Glauber dynamics of the Ising ferromagnet in a field on the Lieb lattice

Every site of the Lieb lattice (each corner site has 4 neighbours; each edge site has 2 neighbours) has a spin + or −. A configuration's weight has a factor 5/2 per bond with equal spins and 2 per +. At rate 1 each site is redrawn given the rest. Bound the generator's least nonzero decay rate Δ, for all large periodic systems whose sides are multiples of 6 cells.

All bounds and ranges are rounded outwards (lower limits down, upper ones up). The percentage width comes from the printed bounds.

Dobrushin's bound. A one-site difference between two coupled copies heals at rate 1. It spreads to a neighbour no faster than its influence, the total variation by which it changes that neighbour's law. So Δ ≥ 1 − Σ influence. Throughout, outside neighbours are treated as independent, even if shared or adjacent, which only adds cases. A site's law, as one neighbour (the partner) changes, with one row for each value of its odds:
other neighbours | odds +:− without the partner | P(+) if the partner is +, − | influence
corner site:
+++ | 125:4 | 625/633, 25/27 | 350/5697
++− | 5:1 | 25/27, 2/3 | 7/27
+−− | 4:5 | 2/3, 8/33 | 14/33
−−− | 16:125 | 8/33, 32/657 | 1400/7227
edge site:
+ | 5:1 | 25/27, 2/3 | 7/27
− | 4:5 | 2/3, 8/33 | 14/33
Here weighting corner and edge sites 7:5 multiplies each term by the neighbour's weight over the site's, and 1 − max((20/7)·14/33, (14/5)·14/33) is −7/33, so it fails.

Pairs. Minus the generator is a sum H of projectors hₓ = 1 − (conditional average over site x), which commute unless adjacent, so H² ≥ H + Σ{h,h′} over bonds. Also {h,h′} ≥ −c(th + h′/t) for any t > 0, with c the two sites' maximal correlation given the rest. The largest distinct values:
their odds without each other | joint weights | c²
4:5, 4:5 | [[16,8], [8,25]] | 336²/(24·33·24·33) = 196/1089
So the largest c equals the largest influence, and this gains nothing on Dobrushin.

The coefficient of h may depend on the other sites, which h leaves alone. An exact check shows {h,h′} + ah + a′h′ ≥ 0 with these a, listed by the site's odds without its partner, for partner +, −:
corner site: 125:4 → 0.24, −0.024; 5:1 → 0.328, 0.1; 4:5 → 0.379, 0.256; 16:125 → 0.192, 0.24
edge site: 5:1 → 0.479, 0.242; 4:5 → 0.716, 0.479
Over its bonds, a site's a add up, for example, to −0.024 + 3·0.328 = 0.96 amid +++− (corner); 2·0.1 + 2·0.379 = 0.958 amid ++−− (corner); 3·0.256 + 0.192 = 0.96 amid +−−− (corner); 4·0.24 = 0.96 amid −−−− (corner); 2·0.479 = 0.958 amid ++ (edge); 0.242 + 0.716 = 0.958 amid +− (edge); 2·0.479 = 0.958 amid −− (edge). The largest possible sum is 0.96, so Δ ≥ 0.04.

Clusters. A semidefinite program shares the products in H² among the bonds and the connected sets of k sites, so that each set's Σb{h,h′} + Σah is ≥ 0 for every boundary. Then Δ ≥ 1 − Σa, summed over the sets that contain a site.
k | shapes | boundary cases | Δ ≥ (each a constant) | Δ ≥ (each a depends on the neighbours) | unknowns in the latter | seconds
2 | 1 | 8 | fails (≈ −0.20) | 0.0432 | 12 | 0.01
3 | 2 | 27 | fails (≈ −0.075) | 0.122 | 40 | 0.03
4 | 2 | 40 | 0.00398 | 0.157 | 60 | 0.1
5 | 4 | 88 | 0.0351 | 0.199 | 110 | 2
Without the positive products of non-neighbours, k = 5 gives 0.0692.

Upper bound. Δ ≤ ⟨H²⟩/⟨H⟩ for any test function. Take Σεₓuₓ, with u = 1, −1 on +, − and ε of one sign, of size 2:1 on corner and edge sites. With dₓ = hₓuₓ, the ratio is 1 + 2Σ_bonds Re(ε*ε′)⟨dd′⟩/Σ_sites |ε|²⟨d²⟩. Each average lies between its extremes over all boundary conditions of a surrounding patch:
patch | ⟨d²⟩ corner | ⟨d²⟩ edge | ⟨dd′⟩ | Δ ≤
6 sites (0.02 s) | 0.144 to 0.495 | 0.312 to 0.772 | −0.199 to −0.038 | 0.828
10 sites (0.02 s) | 0.149 to 0.454 | 0.329 to 0.555 | −0.145 to −0.04 | 0.782
14 sites (0.03 s) | 0.153 to 0.392 | 0.331 to 0.523 | −0.131 to −0.041 | 0.750
20 sites (0.6 s) | 0.159 to 0.278 | 0.333 to 0.452 | −0.0952 to −0.0426 | 0.662
Per cell, the last is 1 + (−16·0.0426)/(4·0.278 + 2·0.452). So 0.199 ≤ Δ ≤ 0.662, a width of 70% of the upper bound.